Building a superpotential for the Yukawa (Debye–Hückel) potential, one function at a time

In the continuum in three dimensions, H = −½∇² + V(r) in atomic units, with V(r) = −e^(−0.2r)/r. Bound the lowest level E with ℓ = 0 and with ℓ = 1 by factorizing H. Errors are relative to the binding energy.

Bounds are rounded outwards (lower ones down, upper ones up). Errors come from the printed numbers, unless stated otherwise.

For ℓ = 0 and any φ(r), let A = d/dr − 1/r + φ. On reduced radial functions H = ½A†A + L, where L = V + ½(φ′ + 2φ/r − φ²), so E ≥ inf L (Barta), as A†A ≥ 0. If the solution of Au = 0 has a finite norm and energy, it gives the upper bound ⟨L⟩. Maximizing inf L is a convex problem. Of 27 candidate terms, each step adds the one that does best and can be rounded and proved in interval arithmetic, with near ties going to the shorter formula. A few of the others, picked by rank, are compared with it, using unrounded and uncertified optima. The tables give each step's bounds, L at a few radii, and the time to round and prove the lower bound. Errors are measured from the middle of the node count's interval.

1. Alone, 1/(5 + r) leaves an error of 23%. Using e^(−0.2r) instead would make it 1.2 times as large, and using a constant instead would make it 2.3 times as large. With φ = 6/(5 + r), L = −e^(−0.2r)/r + 6/(r(5 + r)) − 21/(5 + r)² ≥ −0.403, tightest at r ≈ 0.97. Here u = r (5 + r)⁻⁶.
2. Adding r e^(−0.2r) removes 96% of the error. That gain would be 99% as large with r/(25 + r²), 91% with e^(−0.5r) and under 1% with 1/r. With φ = 5/(5 + r) + 0.18r e^(−0.2r), L = −e^(−0.2r)/r + 0.27e^(−0.2r) − 0.018r e^(−0.2r) + 5/(r(5 + r)) − 0.0162r²e^(−0.4r) − 0.9r e^(−0.2r)/(5 + r) − 15/(5 + r)² ≥ −0.33, tightest at r ≈ 0 and 1.4. Here u = r (5 + r)⁻⁵ exp(4.5e^(−0.2r) + 0.9r e^(−0.2r)).
3. Adding a constant removes 92% of the error. That gain would be 67% as large with r e^(−0.25r²), 52% with r e^(−0.5r) and 6.6% with 1/r. With φ = 1.4/(5 + r) + 0.0348r e^(−0.2r) + 0.7214, L = 0.7214/r − 0.26020898 − e^(−0.2r)/r + 0.0522e^(−0.2r) − 0.02858472r e^(−0.2r) + 1.4/(r(5 + r)) − 1.00996/(5 + r) − 0.00060552r²e^(−0.4r) − 0.04872r e^(−0.2r)/(5 + r) − 1.68/(5 + r)² ≥ −0.32705, tightest at r ≈ 0.62 and 2.5.
4. Adding r/(25 + r²) removes 95% of the error. That gain would be 99% as large with e^(−r). With φ = 1.086/(5 + r) + 0.0346r e^(−0.2r) + 0.782897 − 0.23586r/(25 + r²), φ′ = −1.086/(5 + r)² + 0.00692(5 − r)e^(−0.2r) + 0.23586(5 + r)(r − 5)/(25 + r²)² and L ≥ −0.326821, tightest at r ≈ 0.41, 1.5 and 3.6.
5. Adding e^(−r) removes 50% of the error. That gain would be 92% as large with r e^(−0.5r). With φ = 1.07/(5 + r) + 0.023r e^(−0.2r) + 0.79156 − 0.09202r/(25 + r²) − 0.005549e^(−r), φ′ = −1.07/(5 + r)² + 0.0046(5 − r)e^(−0.2r) + 0.09202(5 + r)(r − 5)/(25 + r²)² + 0.005549e^(−r) and L ≥ −0.3268148, tightest at r ≈ 0.34, 1.2 and 3.0.

A validated node count gives −0.326808512 < E < −0.326808511.
step | lower | error | upper | error | L(0.2) | L(0.68) | L(1.4) | L(2.4) | L(5) | time
1 | −0.403 | 23% | −0.316 | 3.3% | 0.189 | −0.381 | −0.383 | −0.303 | −0.164 | 10 ms
2 | −0.33 | 0.98% | −0.32657 | 0.073% | −0.3289 | −0.3288 | −0.3299 | −0.3262 | −0.2777 | 40 ms
3 | −0.32705 | 0.074% | −0.32680793 | 0.00018% | −0.32452 | −0.32704 | −0.32687 | −0.32705 | −0.32369 | 70 ms
4 | −0.326821 | 0.0038% | −0.326808500 | 3.5×10⁻⁶% | −0.326741 | −0.326810 | −0.326820 | −0.326809 | −0.326592 | 0.1 s
5 | −0.3268148 | 0.0019% | −0.3268085031 | 2.6×10⁻⁶% | −0.3268089 | −0.3268131 | −0.3268142 | −0.3268114 | −0.326546 | 0.1 s

Refitting without one term multiplies the final unrounded error by 860 (1/(5 + r)), 5.7 (r e^(−0.2r)), 120 (a constant), 2.2 (r/(25 + r²)) and 2.0 (e^(−r)). At step 5 the dual optimum (uncertified), the lowest-energy distribution that these terms can't rule out, puts probabilities 0.106, 0.645 and 0.249 at r ≈ 0.306, 1.18 and 3.03. Its ⟨r⟩ ≈ 1.55 and ⟨V⟩ ≈ −0.802 compare with the true 1.55 and −0.803.

For ℓ = 1, L = V + ½(φ′ + 4φ/r − φ²).

1. Alone, e^(−0.05r) leaves an error of 58%. Using 1/(10 + r) instead would make it about the same, and using 1/√r instead would make it 5.5 times as large. With φ = 0.5e^(−0.05r), L = e^(−0.05r)/r − 0.0125e^(−0.05r) − 0.125e^(−0.1r) − e^(−0.2r)/r ≥ −0.00647, tightest at r ≈ 10.
2. Adding 1/(10 + r) removes 88% of the error. That gain would be 94% as large with r e^(−0.01r²). With φ = 0.32e^(−0.05r) + 1.832/(10 + r), L = 0.64e^(−0.05r)/r − 0.008e^(−0.05r) − 0.0512e^(−0.1r) − e^(−0.2r)/r + 3.664/(r(10 + r)) − 0.58624e^(−0.05r)/(10 + r) − 2.594112/(10 + r)² ≥ −0.00438, tightest at r ≈ 2.5 and 8.5.
3. Adding r/√(4 + r²) removes 36% of the error. That gain would be 92% as large with 1/(5 + r). With φ = 0.23e^(−0.05r) + 2.7/(10 + r) + 0.014r/√(4 + r²), φ′ = −0.0115e^(−0.05r) − 2.7/(10 + r)² + 0.056/(4 + r²)^(3/2) and L ≥ −0.00428, tightest at r ≈ 4.4 and 9.5.

A validated node count gives −0.0041017 < E < −0.0041016.
step | lower | error | upper | error | L(1) | L(4.1) | L(7.5) | L(14) | L(30) | time
1 | −0.00647 | 58% | u ∉ L² | – | 0.00750 | −0.00187 | −0.00575 | −0.00591 | −0.00166 | 9 ms
2 | −0.00438 | 6.8% | u ∉ L² | – | −0.00292 | −0.00429 | −0.00436 | −0.00397 | −0.00149 | 30 ms
3 | −0.00428 | 4.3% | −0.004058 | 1.1% | −0.00254 | −0.00427 | −0.00425 | −0.00410 | −0.00217 | 70 ms

At step 2 the dual optimum (uncertified), the lowest-energy distribution that these terms can't rule out, puts probabilities 0.224 and 0.776 at r ≈ 2.88 and 8.32. Its ⟨r⟩ ≈ 7.10 and ⟨V⟩ ≈ −0.0614 compare with the true 8.73 and −0.0583.

These factorizations alone put the excitation energy between 0.32252 and 0.32276.